Temple's bound with a proved gap for a 12-site piece of the triangular lattice in the Hubbard model

The sites, with one orbital each, lie on a triangular grid:

 1   2   3
   4   5   6
 7   8   9  10  11
              12

The 21 nearest-neighbour bonds are 1–2–3, 4–5–6, 7–8–9–10–11–12, 1–4, 2–4, 2–5, 3–5, 3–6, 4–7, 4–8, 5–8, 5–9, 6–9, 6–10 and 10–12. The Hamiltonian is H = −t Σ hᵢⱼ + U Σ nᵢ↑nᵢ↓, where hᵢⱼ = Σσ (c†ᵢσ cⱼσ + h.c.) hops along a bond. Here t = 1 and U = 6, so energies are in units of t.

With five electrons and total spin 1/2, this finite lattice model has 8,580 multiplets, with energies E₀ ≤ E₁ ≤ …. We bound E₀ from both sides, using only products of the Hamiltonian with vectors.

Bounds are rounded outwards: lower ones (including Temple's ρ) down, and upper ones (the mean energies) up. Differences and percentages come from the printed numbers.

Temple's inequality says that a state with mean energy m and variance σ² gives E₀ ≥ m − σ²/(ρ − m), provided that m < ρ ≤ E₁. It follows from ⟨(H − E₀)(H − ρ)⟩ ≥ 0. A Ritz value for E₁ is an upper bound, so it can't serve as ρ. But the repulsion is positive, so no level Eⱼ falls as U grows, and at U = 0 all are known. The one-electron levels are −4.0367, −2.4678, −1.5419, −1.3667, −0.1143, 0.3295, 1, 1.1441, 1.2270, 1.6781, 2 and 2.1488. Listing their occupations from the lowest up, the free doublets begin:

level | occupations | energy
E₀ | 221 | −14.5509
E₁ | 2201 | −14.3757
E₂ | 212 | −13.6250
E₃–E₄ | 2111 | −13.4498
E₅ | 2102 | −13.2746
E₆ | 22001 | −13.1233
E₇ | 220001 | −12.6795
E₈ | 2021 | −12.5239
E₉ | 2012 | −12.3487
E₁₀–E₁₁ | 21101 | −12.1974
E₁₂ | 122 | −12.0561
E₁₃–E₁₄ | 21011 | −12.0222
E₁₅ | 2200001 | −12.0090
E₁₆–E₁₇ | 1211 | −11.8809
E₁₈ | 22000001 | −11.8649
E₁₉ | 220000001 | −11.7820
E₂₀–E₂₁ | 211001 | −11.7536
E₂₂ | 1202 | −11.7057
E₂₃–E₂₄ | 210101 | −11.5784
E₂₅ | 2200000001 | −11.3309
E₂₆ | 20201 | −11.2715
E₂₇–E₂₈ | 20111 | −11.0963

The free E₁ gives ρ = −14.376, but at U = 6 the best trial state has m = −12.682191, which is above it. So start from E₂₇ ≥ −11.097 and raise U in steps, with the start and the steps planned from the numerical low spectrum up to the final U. Eⱼ ≥ x means that at most j levels lie below x, so finding i of them in a window under x leaves at most j − i below the window, there and at all larger U. Residuals verify each value to 10⁻⁴ (0.5 s in all, without the planning).

U | known | eigenvalues found below that | conclusion
0.3 | E₂₇ ≥ −11.097 | −11.1150, −11.16293 | E₂₅ ≥ −11.164
0.8 | E₂₅ ≥ −11.164 | −11.1730, −11.1829, −11.2787, −11.2972, −11.3620, −11.3899, −11.4212, −11.4700, −11.5190, −11.6164, −11.6390, −11.6496, −11.6720, −11.8126, −11.8310, −11.9423, −12.1326, −12.2805 | E₇ ≥ −12.281
2 | E₇ ≥ −12.281 | −12.2865, −12.3702 | E₅ ≥ −12.371
2.5 | E₅ ≥ −12.371 | −12.3768, −12.4604 | E₃ ≥ −12.461
3.2 | E₃ ≥ −12.461 | −12.4830 | E₂ ≥ −12.484
5.9 | E₂ ≥ −12.484 | −12.4985 | E₁ ≥ −12.499

So ρ = −12.499 is valid at U = 6, whereas such a chain from E₂₅ or E₂₆ is estimated to end near −12.65 or −12.80. The trial states are Lanczos vectors grown from the free ground doublet, which has Σ⟨nᵢ↑nᵢ↓⟩ = 0.0086 + 0.0316 + 0.0221 + 0.0902 + 0.0688 + 0.0629 + 0.0155 + 0.0298 + 0.0351 + 0.1118 + 2×0.0320 = 0.5404, and so m ≈ −14.5509 + 6×0.5404. The tridiagonal matrix begins with −11.31, −0.84, 5.86, −0.60, 0.92 on its diagonal and 3.68, 4.48, 7.52, 6.17 beside it. Lehmann's bound is Temple's for the vector of the same Krylov space that makes it highest. Widths are shares of the 1.37 that m gains in all.

Lanczos steps | m ≥ E₀ | σ² | ρ − m | Temple | width | Lehmann | width
0 | −11.308 | 13.6 | −1.191 | no bound | – | no bound | –
1 | −12.474 | 1.83 | −0.025 | no bound | – | no bound | –
2 | −12.5815 | 0.355 | 0.0825 | −16.9 | 315% | −16.3 | 271%
3 | −12.622 | 0.175 | 0.123 | −14.05 | 104% | −13.56 | 68%
4 | −12.641 | 0.0949 | 0.142 | −13.31 | 49% | −13.01 | 27%
6 | −12.655 | 0.0399 | 0.156 | −12.92 | 19% | −12.751 | 7.0%
8 | −12.663 | 0.0207 | 0.164 | −12.79 | 9.3% | −12.701 | 2.8%
10 | −12.669 | 0.0211 | 0.170 | −12.80 | 9.6% | −12.690 | 1.5%
12 | −12.6739 | 0.0156 | 0.1749 | −12.764 | 6.6% | −12.686 | 0.88%
15 | −12.6795 | 0.0101 | 0.1805 | −12.736 | 4.1% | −12.6835 | 0.29%
20 | −12.68211 | 0.000429 | 0.18311 | −12.6845 | 0.17% | −12.68267 | 0.041%
25 | −12.682191 | 0.000011 | 0.183191 | −12.682252 | 0.0045% | −12.682220 | 0.0021%

Taking E₀ ≈ −12.682191, after 10 steps the upper bound is off by 0.013 and Temple's by 0.12. The inequality allows the admixed states to sit at ρ, 0.183 above E₀, while their typical excitation energy σ²/(m − E₀) is 0.0211/0.013 ≈ 1.6. The numerical E₁ ≈ −12.481 in place of ρ would narrow Temple's last bracket by a factor of 1.10. Temple's last bound is −12.682252, and Lehmann's best gives −12.682220 ≤ E₀ ≤ −12.682191. This doublet is nondegenerate, with the next at least 0.183191 higher.